A quantum dot of 21 unit cubes in four layers

Layer 1:
· · · ·
A · · ·
· B · C
· · · ·

Layer 2:
· · · D
E F G H
I J K L
M N · ·

Layer 3:
· · · ·
· · O P
Q · R ·
S · · ·

Layer 4:
· · · ·
· · T ·
· · U ·
· · · ·

Layers are stacked along z, with x to the right and y up the page. Bound the lowest eigenvalue λ of the continuum −∇² in the union of A to U, with ψ = 0 on its surface. Then bound the probabilities of some well-occupied cubes.

Bounds, including those on probabilities, are rounded outwards (lower ones down, upper ones up). Gaps and the probabilities' ranges come from the printed bounds.

Enlarging the dot lowers λ, so the enclosing 4×4×4 box gives λ ≥ π²(1/16 + 1/16 + 1/16) ≥ 1.850. The ball of the same volume 21, with a radius just under 1.7115, lies lower too (Faber–Krahn), so λ ≥ π²/1.7115² ≥ 3.369. Along a wall-to-wall chord of length ℓ, the kinetic energy is at least π²/ℓ² per unit probability. Summed over the axis-parallel chords through a point, 1/ℓ² is 1/16 + 1/9 + 1/4 = 61/144 in E, G, H, I, J, K and L; 1/9 + 1/4 + 1/4 = 11/18 in M and O; 1/16 + 1/9 + 1 = 169/144 in F; 1/9 + 1/4 + 1 = 49/36 in N, R, T and U; 1/4 + 1/4 + 1 = 3/2 in P, Q and S; 1/9 + 1 + 1 = 19/9 in D; and no less in A, B and C. So λ ≥ 61π²/144 ≥ 4.180.

A plane section, which costs at least its own lowest level (certified separately), can replace two of the chords. Each cube then pays for its section and for the chord normal to it.

normal | sections and their lower bounds | a cheapest cube | λ ≥
x | GKORTU 3.56; AEIMQS 4.66; CDHLP 7.68; BFJN 8.10 | G: 3.56 + π²/16 | 4.17
y | AEFGHOPT 4.47; BCIJKLQRU 6.97; MNS 9.58; D 19.73 | E: 4.47 + π²/9 | 5.56
z | DEFGHIJKLMN 2.52; OPR 9.58; QS, TU 12.33; A, B, C 19.73 | G: 2.52 + π²/9 | 3.61

The inscribed 4×2×1 box EFGHIJKL gives λ ≤ 21π²/16 ≤ 12.96. A better trial state mixes the normalized ground states of four boxes, each extended by zero: u₁ on EFGHIJKL (4×2×1, level 12.96), u₂ on GKORTU (1×2×3, level 13.44), u₃ on GHOP (2×1×2, level 14.81) and u₄ on BJ (1×1×2, level 22.21). Where they overlap, (∫uᵢuⱼ, ∫∇uᵢ·∇uⱼ) is (0.207, 0.868) for u₁u₂; (0.216, 1.21) for u₁u₃; (0.208, 1.16) for u₁u₄; (0.291, 1.77) for u₂u₃. These are rounded to the safe side, and ψ = 10u₁ + 9u₂ + 6u₃ + u₄ has ∫ψ² ≥ 316.768 and ∫|∇ψ|² ≤ 3455.81, so λ ≤ 10.91.

Hersch's method gives each shared face its own number p, and adds p∫ψ² over that face to the energy on one side and −p∫ψ² on the other, which changes nothing in total. Each cube then separates into intervals with these Robin coefficients at their ends (∞ at walls), and λ is at least the lowest cube's level. The table gives each interval's two coefficients and its ground state, with rounded constants and coordinates measured within the cube, and adds up the exact levels, each rounded down.

cube | x ends: ground state | y | z | level ≥
A | (∞, ∞): sin(πx) | (∞, ∞): sin(πy) | (∞, −3.4): sinh(3.39z) | 9.86 + 9.86 − 11.51 = 8.21
B | (∞, ∞): sin(πx) | (∞, ∞): sin(πy) | (∞, −3.4): sinh(3.39z) | 9.86 + 9.86 − 11.51 = 8.21
C | (∞, ∞): sin(πx) | (∞, ∞): sin(πy) | (∞, −3.4): sinh(3.39z) | 9.86 + 9.86 − 11.51 = 8.21
D | (∞, ∞): sin(πx) | (−3.4, ∞): sinh(3.39(1−y)) | (∞, ∞): sin(πz) | 9.86 − 11.51 + 9.86 = 8.21
E | (∞, −0.3): sin(1.35x) | (−1, ∞): (1−y) | (3.4, ∞): sin(2.51(1−z)) | 1.82 + 6.28 = 8.10
F | (0.3, −1.4): cosh(1.50x + 0.20) | (−0.8, ∞): sin(0.759(1−y)) | (∞, ∞): sin(πz) | −2.25 + 0.57 + 9.86 = 8.18
G | (1.4, 0.4): cos(1.19x − 0.87) | (0.2, ∞): sin(1.69(1−y)) | (∞, 0.8): sin(1.96z) | 1.41 + 2.85 + 3.83 = 8.09
H | (−0.4, ∞): sin(1.26(1−x)) | (0.5, 3.4): sin(1.48(1−y) + 0.41) | (∞, 1.1): sin(2.06z) | 1.59 + 2.20 + 4.24 = 8.03
I | (∞, −0.6): sin(1.05x) | (0.6, 1): cos(1.18y − 0.47) | (∞, 2.4): sin(2.36z) | 1.10 + 1.38 + 5.58 = 8.06
J | (0.6, −0.6): exp(0.6x) | (2.2, 0.8): cos(1.48y − 0.98) | (3.4, ∞): sin(2.51(1−z)) | −0.36 + 2.17 + 6.28 = 8.09
K | (0.6, 0.8): cos(1.12x − 0.49) | (∞, −0.2): sin(1.43y) | (∞, 1.5): sin(2.17z) | 1.24 + 2.05 + 4.72 = 8.01
L | (−0.8, ∞): sin(0.759(1−x)) | (∞, −0.5): sin(1.17y) | (3.4, ∞): sin(2.51(1−z)) | 0.57 + 1.35 + 6.28 = 8.20
M | (∞, −0.2): sin(1.43x) | (∞, −0.6): sin(1.05y) | (∞, 1.7): sin(2.22z) | 2.05 + 1.10 + 4.94 = 8.09
N | (0.2, ∞): sin(1.69(1−x)) | (∞, −2.2): sinh(2.14y) | (∞, ∞): sin(πz) | 2.85 − 4.58 + 9.86 = 8.13
O | (∞, 1.4): sin(2.15x) | (0.8, ∞): sin(1.96(1−y)) | (−0.8, 2.4): sinh(0.458(1−z) + 0.19) | 4.61 + 3.83 − 0.21 = 8.23
P | (−1.4, ∞): sinh(1.14(1−x)) | (∞, ∞): sin(πy) | (−1.1, ∞): sinh(0.553(1−z)) | −1.31 + 9.86 − 0.31 = 8.24
Q | (∞, ∞): sin(πx) | (0.8, ∞): sin(1.96(1−y)) | (−2.4, ∞): sinh(2.36(1−z)) | 9.86 + 3.83 − 5.56 = 8.13
R | (∞, ∞): sin(πx) | (∞, −0.8): sin(0.759y) | (−1.5, 1.7): sinh(1.49(1−z) + 1.4) | 9.86 + 0.57 − 2.23 = 8.20
S | (∞, ∞): sin(πx) | (∞, −0.8): sin(0.759y) | (−1.7, ∞): sinh(1.55(1−z)) | 9.86 + 0.57 − 2.42 = 8.01
T | (∞, ∞): sin(πx) | (0.8, ∞): sin(1.96(1−y)) | (−2.4, ∞): sinh(2.36(1−z)) | 9.86 + 3.83 − 5.56 = 8.13
U | (∞, ∞): sin(πx) | (∞, −0.8): sin(0.759y) | (−1.7, ∞): sinh(1.55(1−z)) | 9.86 + 0.57 − 2.42 = 8.01

Hence λ ≥ 8.01, set by K, S and U, which beats the planes' 5.56. Subdividing tightens this. Each row below uses the optimal p on its grid for the lower bound, and Rayleigh–Ritz with piecewise triquadratic functions for the upper one. Graded parts grow as 1:3:5 from both ends.

parts per side | numbers p | functions | lower | upper | gap/upper | time
1 | 28 | 57 | 8.12 | 9.62 | 16% | 20 ms
2 equal | 364 | 843 | 8.50 | 9.40 | 9.6% | 90 ms
4 equal | 3472 | 8631 | 8.86 | 9.30 | 4.7% | 0.9 s
4 graded | 3472 | 8631 | 8.97 | 9.27 | 3.2% | 0.9 s
6 graded | 12348 | 31427 | 9.10 | 9.26 | 1.7% | 10 s

Add a potential ±v where the ground state has probability P. As a trial state it gives λ(±v) ≤ λ ± vP, so with λ ≤ 9.26, Hersch's lower bounds on λ(+v) and λ(−v) confine P.

place | v | λ(+v) ≥ | λ(−v) ≥ | proved range of P | best trial state
G | 5 | 9.88 | 7.24 | 12.4% to 40.4% | 27.3%
K | 5 | 9.69 | 7.53 | 8.6% to 34.6% | 20.2%
O | 5 | 9.42 | 7.83 | 3.2% to 28.6% | 13.7%